A particle in a polyiamond of 31 triangles

·· ·· ▲A ·· ·· ·· ·· ·· ·· ··
·· ·· ▼B ▲C ▼D ▲E ▼F ·· ·· ··
·· ▼G ▲H ▼I ▲J ▼K ▲L ▼M ▲N ▼O
▼P ▲Q ▼R ▲S ▼T ▲U ▼V ▲W ·· ··
·· ▼X ▲Y ▼Z ·· ▼a ▲b ▼c ▲d ▼e

These equilateral triangles of side 1 are joined along their common edges. Bound the lowest eigenvalue λ₁ of the continuum −∇² with hard walls. Which corners limit the accuracy?

Bounds are rounded outwards (lower ones down, upper ones up), and the tabulated levels μ are rounded down. Gaps come from the printed bounds.

The area is 31√3/4, so Faber–Krahn gives λ₁ ≥ 1.353. Along the three lattice directions, chord lengths ℓ are at most (5, 5, 4) in I and J; (5, 4, 4) in K and T; (5, 4, 3) in C, H, L and U. Each chord costs at least π²/ℓ², |∇ψ|² is 2/3 of the three squared derivatives' sum, and no triangle, listed or not, has a smaller Σ1/ℓ² than the first, so λ₁ ≥ (2π²/3)(1/25 + 1/25 + 1/16) ≥ 0.9376.

Crouzeix–Raviart functions are linear on each triangle and match only at edge midpoints. Their lowest level μ obeys μu = 16u − 4s, where s sums u over the other edges of an edge's two triangles. By Collatz–Wielandt, the largest s/u for any positive u on the 35 inner edges bounds μ from below:

edge | u | s | s/u ≤
AB | 7 | 25 | 3.572
BC | 25 | 7 + 30 + 52 = 89 | 3.560
CD | 30 | 25 + 52 + 30 = 107 | 3.567
CI | 52 | 25 + 30 + 58 + 73 = 186 | 3.577
DE | 30 | 30 + 23 + 52 = 105 | 3.500
EF | 23 | 30 + 52 = 82 | 3.566
EK | 52 | 30 + 23 + 73 + 58 = 184 | 3.539
GH | 31 | 58 + 51 = 109 | 3.517
HI | 58 | 52 + 31 + 51 + 73 = 207 | 3.569
HR | 51 | 31 + 58 + 39 + 54 = 182 | 3.569
IJ | 73 | 52 + 58 + 73 + 77 = 260 | 3.562
JK | 73 | 52 + 73 + 77 + 58 = 260 | 3.562
JT | 77 | 73 + 73 + 65 + 64 = 275 | 3.572
KL | 58 | 52 + 73 + 33 + 49 = 207 | 3.569
LM | 33 | 58 + 49 + 11 = 118 | 3.576
LV | 49 | 58 + 33 + 51 + 32 = 174 | 3.552
MN | 11 | 33 + 4 = 37 | 3.364
NO | 4 | 11 | 2.750
PQ | 16 | 39 + 18 = 57 | 3.563
QR | 39 | 51 + 16 + 18 + 54 = 139 | 3.565
QX | 18 | 16 + 39 + 9 = 64 | 3.556
RS | 54 | 51 + 39 + 65 + 37 = 192 | 3.556
ST | 65 | 77 + 54 + 37 + 64 = 232 | 3.570
SZ | 37 | 54 + 65 + 13 = 132 | 3.568
TU | 64 | 77 + 65 + 51 + 36 = 229 | 3.579
UV | 51 | 49 + 64 + 36 + 32 = 181 | 3.550
Ua | 36 | 64 + 51 + 13 = 128 | 3.556
VW | 32 | 49 + 51 + 14 = 114 | 3.563
Wc | 14 | 32 + 10 + 8 = 50 | 3.572
XY | 9 | 18 + 13 = 31 | 3.445
YZ | 13 | 37 + 9 = 46 | 3.539
ab | 13 | 36 + 10 = 46 | 3.539
bc | 10 | 14 + 13 + 8 = 35 | 3.500
cd | 8 | 14 + 10 + 3 = 27 | 3.375
de | 3 | 8 | 2.667

So μ ≥ 16 − 4×229/64 = 27/16, from TU. Liu's bound 1/λ₁ ≤ 1/μ + (0.1893h)² allows for what such functions miss on triangles of side h. With h = 1 it gives λ₁ ≥ 1.591. From above, take a continuous piecewise linear ψ with these values on the lattice with h = 1/2, where dots lie on the wall:

             ·
           ·   ·
         ·   1   ·   ·   ·   ·   ·
           ·   3   6   6   3   ·
     ·   ·   ·   9  12   9   ·   ·   ·   ·   ·
       ·   4  10  15  15  10   4   1   0   ·
 ·   ·   ·   9  14  16  14   9   ·   ·   ·
   ·   2   6  10  11  11  10   5   ·
     ·   3   6   6   ·   6   6   3   ·   ·   ·
       ·   2   3   ·   ·   3   3   1   0   ·
         ·   ·   ·       ·   ·   ·   ·   ·

With Σψ² = 2591 and Σψψ′ = 6553 over neighbouring pairs, λ₁ ≤ 32(7773 − 6553)/(7773 + 6553) ≤ 2.726. On finer meshes, the same two methods give:

h | edges | μ | lower | upper | gap/upper | time
1/2 | 163 | 2.0819 | 2.043 | 2.715 | 25% | 9 ms
1/4 | 698 | 2.2317 | 2.220 | 2.480 | 10% | 20 ms
1/8 | 2884 | 2.296 | 2.293 | 2.399 | 4.4% | 40 ms
1/16 | 11720 | 2.324 | 2.323 | 2.368 | 1.9% | 0.5 s (also bounding λ₂ to λ₅)

The finest mesh also proves λ₂ ≥ ρ = 4.59. For a normalized trial state u of energy Λ < ρ and a field σ with div σ = −Λu, let η² = ∫|σ − ∇u|². Lehmann–Goerisch gives 1/λ₁ ≤ 1/Λ + ρη²/(Λ²(ρ − Λ)).

degree | triangles | η² | lower | upper Λ | gap/upper | time
2 | 124 | 0.085 | 2.23 | 2.404 | 7.2% | 10 ms
4 | 124 | 0.0223 | 2.313 | 2.359 | 1.9% | 20 ms
2 | 280, graded | 0.011 | 2.332 | 2.355 | 0.98% | 10 ms
4 | 436, graded | 0.000103 | 2.34499 | 2.34521 | 0.0094% | 50 ms

At a corner of angle θ, ψ grows as r to the power 180°/θ. With degree 4 and no grading, the small triangles that touch singular corners hold these shares of η²:

corner shared by | angle | exponent | share
STUZa | 300° | 3/5 | 34.0%
BCGHI | 300° | 3/5 | 20.7%
EFKLM | 300° | 3/5 | 20.4%
GHPQR | 300° | 3/5 | 13.1%
LMNVW | 300° | 3/5 | 10.6%
ABCD | 240° | 3/4 | 0.7%
Wcde | 240° | 3/4 | 0.1%
the other six together | – | – | <0.1%

The rest of the mesh holds 0.4%.